Ten quantum particles joined as a tree with five leaves: bounds from springs

Ten distinguishable particles of mass 1, except that numbers 5 and 6 have mass 2, move in the one-dimensional continuum at zero total momentum. They are bonded along 1–2, 1–3, 1–5, 1–6, 2–7, 2–10, 3–4, 7–8, 8–9, and H = Σpᵢ²/2mᵢ + Σ_bonds v(r), with ħ = 1. Bound the ground-state energy E for v = √r and v = r⁶.

Bounds are rounded outwards (lower ones down, upper ones up), and the constants in their formulas in the safe direction. Percentages come from the printed numbers.

If the kinetic energy is at least Σap², with each p conjugate to its bond, then E is at least the sum of the lowest levels e(a) of ap² + v. The naive split divides each particle's 1/2m equally among its bonds. Any springs kr²/2 on the bonds give a split that wastes nothing: if their ground state has ⟨r²⟩ = (1/2)D on a bond, then a = kD²/2 and p = Σₗ⟨rₗ·r⟩pₗ/⟨r²⟩ (optimized Hall–Post). In the tables D, a and e are rounded down in turn, and sums count each bond of a row. For k = 1 the normal modes' z = ω² solve (2z − 1)(z³ − 7z² + 10z − 3)(2z⁵ − 19z⁴ + 63z³ − 84z² + 37z − 4) = 0, and are 0.159, 0.412, 0.500, 0.528, 1.41, 2.25, 2.86, 3.70, 5.18, so Σω = ΣD ≈ 11.05.
bonds | naive a | D | a
1–2 | 1/8 + 1/6 = 7/24 | 1.15326 | 0.66500
1–3 | 1/8 + 1/4 = 3/8 | 1.21882 | 0.74276
1–5, 1–6 | 1/8 + 1/4 = 3/8 | 1.06156 | 0.56345
2–7 | 1/6 + 1/4 = 5/12 | 1.23789 | 0.76618
2–10 | 1/6 + 1/2 = 2/3 | 1.32144 | 0.87310
3–4 | 1/4 + 1/2 = 3/4 | 1.35212 | 0.91411
7–8 | 1/4 + 1/4 = 1/2 | 1.28795 | 0.82940
8–9 | 1/4 + 1/2 = 3/4 | 1.35729 | 0.92111

For v = √r, scaling gives e(a) ≥ 1.05961 a^(1/5). The best springs obey k ∝ 1/D^(3/4), solved by iteration (0.1 s) and rounded.
bond | naive e | e at k = 1 | tuned k | D | a | e
1–2 | 0.8281 | 0.97658 | 0.91 | 1.21293 | 0.66939 | 0.97787
1–3 | 0.8708 | 0.99842 | 0.86 | 1.31131 | 0.73939 | 0.99751
1–5 (×2) | 0.8708 | 0.94475 | 1 | 1.06722 | 0.56947 | 0.94676
2–7 | 0.8894 | 1.00464 | 0.84 | 1.35127 | 0.76689 | 1.00483
2–10 | 0.9770 | 1.03123 | 0.78 | 1.48977 | 0.86557 | 1.02945
3–4 | 1.0003 | 1.04074 | 0.76 | 1.54513 | 0.90722 | 1.03917
7–8 | 0.9224 | 1.02070 | 0.8 | 1.43934 | 0.82867 | 1.02052
8–9 | 1.0003 | 1.04233 | 0.75 | 1.56447 | 0.91783 | 1.04159
Summing over bonds gives E ≥ 8.2299 (naive), 9.00414 (k = 1) and 9.00446 (tuned k). Parabolas α + 0.699 kr²/2 that touch v lie above it, so envelope theory gives Σα + (1/2)Σω ≤ 6.3744 + 5.0811 × √0.699, and E ≤ 10.6226. A Gaussian with variances sD has ⟨H⟩ ≤ 1.2703/s + 7.9455 s^(1/4), so E ≤ 9.0824 at s = 0.699. Write it as exp(−ρ²/4s). Any function of this hyperradius ρ sees at most −0.56458∇² + 4.6856 √ρ in 9 dimensions, the operator that reproduces those terms, so E ≤ 9.0664. On a tree, a product of two-body ground states has no cross terms, so E ≤ 7 e(1) + 2 e(3/4) ≤ 9.4181, as e(1) ≤ 1.05962.
Thus 9.00446 ≤ E ≤ 9.0664. Relative to the best upper bound, the three splits fall short by 9.2%, 0.69% and 0.68%, and the envelope misses by 17%. Tuning the springs closes under 1% of the gap left at k = 1.

For v = r⁶, scaling gives e(a) ≥ 1.1448 a^(3/4). The best springs obey k ∝ D², solved by iteration (0.1 s) and rounded.
bond | naive e | e at k = 1 | tuned k | D | a | e
1–2 | 0.4543 | 0.8430 | 0.85 | 1.24692 | 0.66079 | 0.8390
1–3 | 0.5485 | 0.9159 | 0.9 | 1.28793 | 0.74644 | 0.9193
1–5 (×2) | 0.5485 | 0.7445 | 0.78 | 1.19577 | 0.55764 | 0.7387
2–7 | 0.5937 | 0.9375 | 0.91 | 1.29670 | 0.76505 | 0.9364
2–10 | 0.8446 | 1.0340 | 0.98 | 1.34007 | 0.87993 | 1.0400
3–4 | 0.9226 | 1.0702 | 1 | 1.35630 | 0.91977 | 1.0751
7–8 | 0.6807 | 0.9949 | 0.95 | 1.32201 | 0.83016 | 0.9956
8–9 | 0.9226 | 1.0763 | 1 | 1.35916 | 0.92365 | 1.0785
Summing over bonds gives E ≥ 6.0640 (naive), 8.3608 (k = 1) and 8.3613 (tuned k). Parabolas α + 1.66 kr²/2 that touch v lie below it, so envelope theory gives Σα + (1/2)Σω ≥ −2.2642 + 5.2745 × √1.66, and E ≥ 4.5315. A Gaussian with variances sD has ⟨H⟩ ≤ 1.3187/s + 290.98 s³, so E ≤ 8.9186 at s = 0.197. Functions of its hyperradius see at most −0.58609∇² + 0.22610 ρ⁶ in 9 dimensions, so E ≤ 8.7312. On a tree, a product of two-body ground states has no cross terms, so E ≤ 7 e(1) + 2 e(3/4) ≤ 9.8590, as e(1) ≤ 1.14481.
Thus 8.3613 ≤ E ≤ 8.7312. Relative to the best upper bound, the three splits fall short by 31%, 4.2% and 4.2%, and the envelope misses by 48%. Tuning the springs closes under 1% of the gap left at k = 1.